Building the Kantorovich potential of four atoms on 8 sites of a square lattice

A finite lattice model has four atoms, at most one per site. The sites are A (0,0), B (1,0), C (2,0), D (0,1), E (1,1), F (0,2), G (1,2), H (2,2):

  A B C
  D E
  F G H

The soft-core pair energy 200/(1 + r⁶/27) is rounded to w = 193, 154, 59, 36, 10 at squared distances r² = 1, 2, 4, 5, 8. The mean occupations are ρ = A 0.35, B 0.55, C 0.35, D 0.55, E 0.95, F 0.35, G 0.55, H 0.35. A plan is a mixture of configurations (lists of occupied sites) with these means, and V is the least mean repulsion of any plan. No quantum state with these occupations has less.

The pair energies are
    B   C   D   E   F   G   H
A 193  59 193 154  59  36  10
B     193 154 193  36  59  36
C          36 154  10  36  59
D             193 193 154  36
E                 154 193 154
F                     193  59
G                         193

Given any potential u on the sites, call a configuration's repulsion minus its sum of u its net energy. If c is the lowest of the 70 net energies, averaging gives V ≥ c + Σ u_i ρ_i. Start from the Hartree potential Σ_{j≠i} w_ij ρ_j, rounded: u = A 423, B 461, C 337, D 513, E 534, F 423, G 461, H 337. The lowest is ACFH, with c = 256 − 423 − 337 − 423 − 337 = −1264, so V ≥ −1264 + 1828.55 = 564.55.

If every lowest configuration has at most k atoms in a set S, but ρ(S) > k, raising u on S by δ gains δ(ρ(S) − k), until a fuller configuration ties. Each step scans many sets for an S with a large gain. It lists the configurations that are lowest, then one that ties with them soonest and its present net energy.
1. S = E has ρ = 0.95 but gets none from ACFH. ACEF has 1 there, at 590 − 423 − 337 − 534 − 423 = −1127, so δ = 137. Now u = (423, 461, 337, 513, 671, 423, 461, 337), c = −1264, V ≥ 694.7.
2. S = ABDEFG has ρ = 3.3 but gets at most 3 from ACEF, ACFH, AEFH. ABFG has 4 there, at 576 − 423 − 461 − 423 − 461 = −1192, so δ = 72. Now u = (495, 533, 337, 585, 743, 495, 533, 337), c = −1480, V ≥ 716.3.
3. S = D has ρ = 0.55 but gets none from ABFG, ACEF, AEFH. BDEG has 1 there, at 946 − 533 − 585 − 743 − 533 = −1448, so δ = 32. Now u = (495, 533, 337, 617, 743, 495, 533, 337), c = −1480, V ≥ 733.9.
4. S = CDEH has ρ = 2.2 but gets at most 2 from ABFG, ACEF, AEFH, BDEG. BDEH has 3 there, at 766 − 533 − 617 − 743 − 337 = −1464, so δ = 16. Now u = (495, 533, 353, 633, 759, 495, 533, 353), c = −1512, V ≥ 737.1.
5. S = ABCGH has ρ = 2.15 but gets 2 from ACEF, AEFH, BDEG, BDEH, CDEG. ACEG has 3 there, at 632 − 495 − 353 − 759 − 533 = −1508, so δ = 4. Now u = (499, 537, 357, 633, 759, 495, 537, 357), c = −1520, V ≥ 737.7.
6. S = BCFGH has ρ = 2.15 but gets 2 from ACEF, ACEG, AEFH, BDEG, BDEH, CDEG. BEFH has 3 there, at 632 − 537 − 759 − 495 − 357 = −1516, so δ = 4. Now u = (499, 541, 361, 633, 759, 499, 541, 361), c = −1528, V ≥ 738.3.
7. S = ABCDFGH has ρ = 3.05 but gets 3 from ACEF, ACEG, AEFH, BDEG, BDEH, BEFH, CDEG. ACDG has 4 there, at 514 − 499 − 361 − 633 − 541 = −1520, so δ = 8. Now u = (507, 549, 369, 641, 759, 507, 549, 369), c = −1552, V ≥ 738.7.

The lowest configurations can now be mixed into ρ, and such a plan attains the bound:
probability | configuration | repulsion | sum of u
0.3 | BDEG | 154 + 193 + 59 + 193 + 154 + 193 = 946 | 2498
0.15 | ACEG | 59 + 154 + 36 + 154 + 36 + 193 = 632 | 2184
0.1 | ACEF | 59 + 154 + 59 + 154 + 10 + 154 = 590 | 2142
0.1 | AEFH | 154 + 59 + 10 + 154 + 154 + 59 = 590 | 2142
0.1 | BDEH | 154 + 193 + 36 + 193 + 36 + 154 = 766 | 2318
0.1 | BEFH | 193 + 36 + 36 + 154 + 154 + 59 = 632 | 2184
0.1 | CDEG | 36 + 154 + 36 + 193 + 154 + 193 = 766 | 2318
0.05 | BDFH | 154 + 36 + 36 + 193 + 36 + 59 = 514 | 2066
Hence V = 0.3·946 + 0.15·632 + 0.1·590 + 0.1·590 + 0.1·766 + 0.1·632 + 0.1·766 + 0.05·514 = 738.7, which is 175.52 below the mean field, Σ_{i<j} w_ij ρ_i ρ_j = 914.22. Relative to that 175.52, the gap was 99.22% initially, 13% after step 2, 0.91% after step 4 and 0.23% after step 6.

Other starting points would have given:
trial potential | u, rounded | lowest | V ≥ | gap
zero | 0, 0, 0, 0, 0, 0, 0, 0 | ACFH | 256 | 275%
the Fermi–Amaldi potential, 3/4 of Σ_{j≠i} w_ij ρ_j | 317, 346, 253, 385, 401, 317, 346, 253 | ACFH | 488.3 | 143%
the potential of ρ less the one unit of charge nearest the site (its own first) | 298, 374, 215, 426, 524, 298, 374, 215 | ACDG, BDFH | 703.6 | 20%